An off-centre donor in a parabolic well

The confinement has ω_z = 0.25. In effective atomic units and without spin, H = ½p² + 0.03125(z − 1)² − 1/r. Enclose E, the second level with L_z = m = 0, in the 3D continuum.

Bounds, including intermediate ones, are rounded outwards (lower ones down, upper ones up), and each ε up to which W ≥ 0 is proved is rounded down. Gaps and percentages come from the printed numbers.

Expanded, H = H₀ − 1/r with H₀ = ½p² + 0.03125z² − 0.0625z + 0.03125. Its spectrum in the sector starts at E₀ = 0.5·0.25 = 0.125.

Dropping the harmonic terms leaves the Coulomb level n = 2, so E ≥ −1/8. Giving 0.43p² to the attraction puts its level n = 2 at −0.125/0.86. Then H₀ − 0.43p² starts at 0.125·√0.14 ≥ 0.0467. Together, E ≥ −0.0987.

To prove E ≥ ε, show that H − ε has at most one negative eigenvalue. For a share t of the kinetic energy, write H − ε = [t(p² + λ²)/2 − 1/r] + W. The bracket is diagonal in the Sturmians, which are Coulomb functions with the common exponent λ and ⟨1/r⟩ = 1. Its entries are tλn − 1, with n = radial nodes + ℓ + 1, so only the first few are negative. If W ≥ 0, then W ≥ WP(PWP)⁻¹PW for any projector P (Aronszajn), and with P on a few Sturmians that leaves a finite matrix.

Now P takes all Sturmians with n ≤ N. The upper bound is Rayleigh–Ritz's in the same shells, with its own λ, and both are checked in interval arithmetic.
N | functions | λ | t | lower | upper | gap/binding | seconds, given λ
2 | 3 | 0.9 | 0.41 | −0.071 | 0.058 | 0.88 | 0.04
3 | 6 | 0.65 | 0.57 | −0.039 | 0.026 | 0.44 | 0.03
5 | 15 | 0.8 | 0.39 | −0.0284 | −0.010 | 0.13 | 0.03
7 | 28 | 0.8 | 0.38 | −0.0240 | −0.0184 | 0.038 | 0.04
10 | 55 | 1.2 | 0.186 | −0.02155 | −0.02081 | 0.0051 | 0.04
14 | 105 | 1.2 | 0.185 | −0.021133 | −0.021060 | 5.0e-4 | 0.08
20 | 210 | 1.5 | 0.122 | −0.0210769 | −0.02107467 | 1.5e-5 | 0.3
28 | 406 | 1.5 | 0.12 | −0.021075121 | −0.021075094 | 1.8e-7 | 0.4
The binding energy obeys 0.146075094 ≤ E₀ − E ≤ 0.146075121, and relative gaps use its lower end. The earlier lower bounds fall short of the best upper one by 71% (free atom) and 53% (shared kinetic energy). For a host like InP (mass 0.08, permittivity 12.5) the energy unit is 13.9 meV, so this level lies about 2.03 meV below E₀.

Keeping only the lowest angular momenta, at N = 20 and the same λ, with t searched afresh:
max ℓ | its weight in ψ at N = 28 (uncertified) | lower | upper
0 | 0.6345 | −0.26 | 0.13
1 | 0.1257 | −0.14 | 0.035
2 | 0.1619 | −0.078 | 0.013
3 | 0.0400 | −0.040 | −0.007
4 | 0.0225 | −0.033 | −0.0124

At N = 20 and λ = 1.5, a small t leaves more Sturmians with tλn < 1, and a large t makes W ≥ 0 fail sooner:
t | 1/(tλ) | W ≥ 0 is proved up to ε = | lower
0.01 | 66.7 | 0.1131 | none found
0.03 | 22.2 | 0.0893 | none found
0.07 | 9.52 | 0.0417 | −0.0210818
0.122 | 5.46 | −0.0202 | −0.0210769
0.24 | 2.78 | −0.1611 | −0.162

The best Ritz function's moments (uncertified) are ⟨1/r⟩ ≈ 0.299, ⟨x² + y²⟩ ≈ 27.7, ⟨z²⟩ ≈ 3.22 and ⟨z⟩ ≈ 1.11.

Other levels, bounded the same way:
sector | level | lower | upper | level − E ≥ | ≤
m = 1 | 1 | −0.03793 | −0.03791 | −0.01686 | −0.01683
m = 2 | 1 | 0.05174 | 0.05176 | 0.07281 | 0.07284
m = 0 | 1 | −0.44678 | −0.44677 | −0.42571 | −0.42569

Varying the offset, which leaves E₀ the same:
offset | binding at least | at most
0.1 | 0.14190 | 0.14191
0.6 | 0.14359 | 0.14360
1 | 0.14607 | 0.14608
1.3 | 0.14797 | 0.14798